Bounds on the spin states of a tetrahedron of two-orbital ions with seven electrons

The cluster has eight orbitals and seven electrons, with model parameters in eV:
- ions A, B, C and D: orbitals a and b at ε = 0; U = 3, J = 0.7
Each atom has Σ εᵢnᵢ + U Σ nᵢ↑nᵢ↓, plus Kanamori's (U − 5J/2)nᵢnⱼ − 2J Sᵢ·Sⱼ + J(c†ᵢ↑c†ᵢ↓cⱼ↓cⱼ↑ + h.c.) for each pair of its orbitals. The hopping −t Σσ (c†ᵢσ cⱼσ + h.c.) has t = 0.8 for A(a)–B(a), B(a)–C(a), C(a)–D(a), A(a)–D(a), A(a)–C(a) and B(a)–D(a); t = 0.2 for A(b)–B(b), B(b)–C(b), C(b)–D(b), A(b)–D(b), A(b)–C(b) and B(b)–D(b).

E(S) is this finite model's lowest energy with total spin S, measured from 2.7 eV, the rounded minimum without hopping. Which spin is lowest, and how much of the Hilbert space does a proof need?

Bounds are rounded outwards (lower ones down, upper ones up, after a tiny safety margin that can shift even round values). Unless stated otherwise, differences and percentages come from the printed numbers.

Write n(s) for an atom with n electrons and spin s. The atomic multiplets used below are
- A, B, C and D: 0(0) at 0; 1(1/2) at 0; 2(1) at 0.9; 2(0) at 2.3 and 3.7; 3(1/2) at 5.5

Sort the states of spin S into classes by the multiplet on each atom, merging classes that differ by a symmetry of the bond pattern. If a state's parts have lengths xₖ, then ⟨H⟩ ≥ Σ fₖxₖ² − 2Σ τₖₗxₖxₗ, where fₖ is class k's atomic energy and τₖₗ, for l < k, is the norm of the hopping between two classes. So this comparison matrix's lowest eigenvalue bounds E(S) from below. H also conserves the parity of the electron count in each of {A(a), B(a), C(a), D(a)} and {A(b), B(b), C(b), D(b)}, so each parity sector can have its own matrix, and E(S) is at least the least of their bounds. Numerically a lowest state lies in (odd, even) for S = 1/2 and 7/2. There the matrix has 25 classes for S = 1/2 and one class for S = 7/2, of which the table lists the main ones. Hopping within a class lowers f by the amount shown.

class | A B C D | f | τ to earlier rows, S = 1/2 | τ to earlier rows, S = 7/2 | x² at the bound, S = 1/2 | true weight
1 | 2(1) 2(1) 2(1) 1(1/2) | 0 | 1.20 within | 0.800 within | 0.076 | 0.703
2 | 2(1) 2(1) 2(0) 1(1/2) | 1.4 | 0.922 to 1, 1.54 within | no such state | 0.149 | 0.071
3 | 2(1) 2(0) 2(0) 1(1/2) | 2.8 | 1.17 to 2, 0.837 within | no such state | 0.059 | 0.017
4 | 2(1) 2(1) 2(0) 1(1/2) | 2.8 | 0.224 to 1, 0.412 to 2, 0.668 within | no such state | 0.038 | 0.005
5 | 3(1/2) 2(1) 1(1/2) 1(1/2) | 3.7 | 2.45 to 1, 1.91 to 2, 1.12 to 3, 1.48 to 4, 1.50 within | no such state | 0.231 | 0.181
6 | 2(1) 2(0) 2(0) 1(1/2) | 4.2 | 0.800 to 2, 0.583 to 3, 0.825 to 4, 1.32 to 5, 0.907 within | no such state | 0.057 | 0.0004
7 | 3(1/2) 2(1) 2(1) 0(0) | 4.6 | 0.316 to 1, 0.583 to 2, 0.566 to 4, 1.41 to 5, 0.200 within | no such state | 0.022 | 0.005
8 | 3(1/2) 2(0) 1(1/2) 1(1/2) | 5.1 | 1.83 to 2, 1.63 to 3, 1.78 to 5, 1.07 to 6, 1.28 within | no such state | 0.128 | 0.012
9 | 2(0) 2(0) 2(0) 1(1/2) | 5.6 | 0.693 to 3, 1.01 to 6, 1.69 to 8, 0.846 within | no such state | 0.018 | 0.00006
10 | 3(1/2) 2(1) 2(0) 0(0) | 6 | 1.13 to 2, 0.825 to 3, 1.17 to 5, 0.566 to 6, 0.825 to 7, 1.00 to 8, 0.712 within | no such state | 0.038 | 0.0008
11 | 3(1/2) 2(0) 1(1/2) 1(1/2) | 6.5 | 1.44 to 4, 1.36 to 5, 1.24 to 6, 1.22 to 8, 1.12 to 9, 1.02 within | no such state | 0.051 | 0.001
12 | 3(1/2) 2(1) 2(0) 0(0) | 7.4 | 1.13 to 4, 1.17 to 5, 0.583 to 6, 0.800 to 7, 0.412 to 10, 1.00 to 11, 0.458 within | no such state | 0.014 | 0.0003
13 | 3(1/2) 3(1/2) 1(1/2) 0(0) | 8.3 | 1.88 to 5, 1.44 to 7, 1.02 to 8, 1.24 to 10, 0.980 to 11, 1.07 to 12, 0.800 within | no such state | 0.034 | 0.001
14 | 3(1/2) 2(0) 2(0) 0(0) | 8.8 | 0.980 to 6, 1.17 to 8, 0.825 to 9, 0.693 to 10, 1.17 to 11, 0.714 to 12, 1.42 to 13, 0.830 within | no such state | 0.014 | 0.00006
the rest | … | … | … | … | 0.071 | 0.002

With their entries unrounded, the whole matrices' lowest eigenvalues are at least −7.097 and −0.801. Next, keep all states below a cut in f. Alone they give an upper bound. Keeping their coupling to the rest, whose own block is replaced by floors from its comparison matrix, gives a lower bound. For S = 1/2 the cuts keep 32, 272, 1272 and 2160 of 2352 states. The last row is a verified diagonalization, and the others took 52 s in all.

method | E(1/2) | E(3/2) | E(5/2) | E(7/2)
classes by charge alone | ≥ −4.782 | ≥ −4.584 | ≥ −3.548 | ≥ −0.801
classes by multiplet | ≥ −7.585 | ≥ −7.185 | ≥ −4.389 | ≥ −0.801
classes by multiplet and parity | ≥ −7.097 | ≥ −6.627 | ≥ −3.712 | ≥ −0.801
cut at 1 eV | [−7.097, −1.199] | [−6.627, −1.199] | [−3.268, −1.199] | [−0.801, −0.799]
cut at 3 eV | [−6.131, −1.447] | [−5.049, −1.397] | [−2.840, −1.309] | [−0.801, −0.799]
cut at 6 eV | [−2.808, −2.684] | [−2.642, −2.592] | [−2.431, −2.430] | [−0.801, −0.799]
cut at 10 eV | [−2.721, −2.719] | [−2.625, −2.624] | [−2.431, −2.430] | [−0.801, −0.799]
all states | [−2.7201, −2.7200] | [−2.6242, −2.6241] | [−2.4304, −2.4303] | [−0.8001, −0.7999]

For S = 1/2 the multiplet bound in the sector shown misses the last row's upper end by 4.377 eV, or 161% of |E(1/2)|, which measures the gain from hopping. Making the true state's couplings between classes all negative accounts for 0.2% of the unrounded slack; that part is interference around loops of classes. Finer classes needn't help: for S = 1/2, 3/2 and 5/2, splitting the charge classes by multiplet lowers the bound. The ground state is a doublet, and the quartet is 95.8 to 96.0 meV higher. Given its upper bound, the rows down to the cut at 6 eV already exclude the other spins shown.

With every hopping scaled, the bound by multiplet and parity and a numerical eigenvector give these brackets.

factor | E(1/2) | E(3/2) | E(5/2) | E(7/2) | width/|E(1/2)|
0.25 | [−0.510, −0.425] | [−0.515, −0.406] | [−0.454, −0.374] | [−0.20001, −0.19999] | 20%
0.5 | [−1.980, −1.058] | [−1.973, −1.008] | [−1.294, −0.917] | [−0.40001, −0.39999] | 87%
1.5 | [−12.799, −4.664] | [−11.712, −4.533] | [−6.445, −4.222] | [−1.20001, −1.19999] | 174%
2 | [−18.638, −6.752] | [−16.896, −6.935] | [−9.264, −6.115] | [−1.60001, −1.59999] | 176%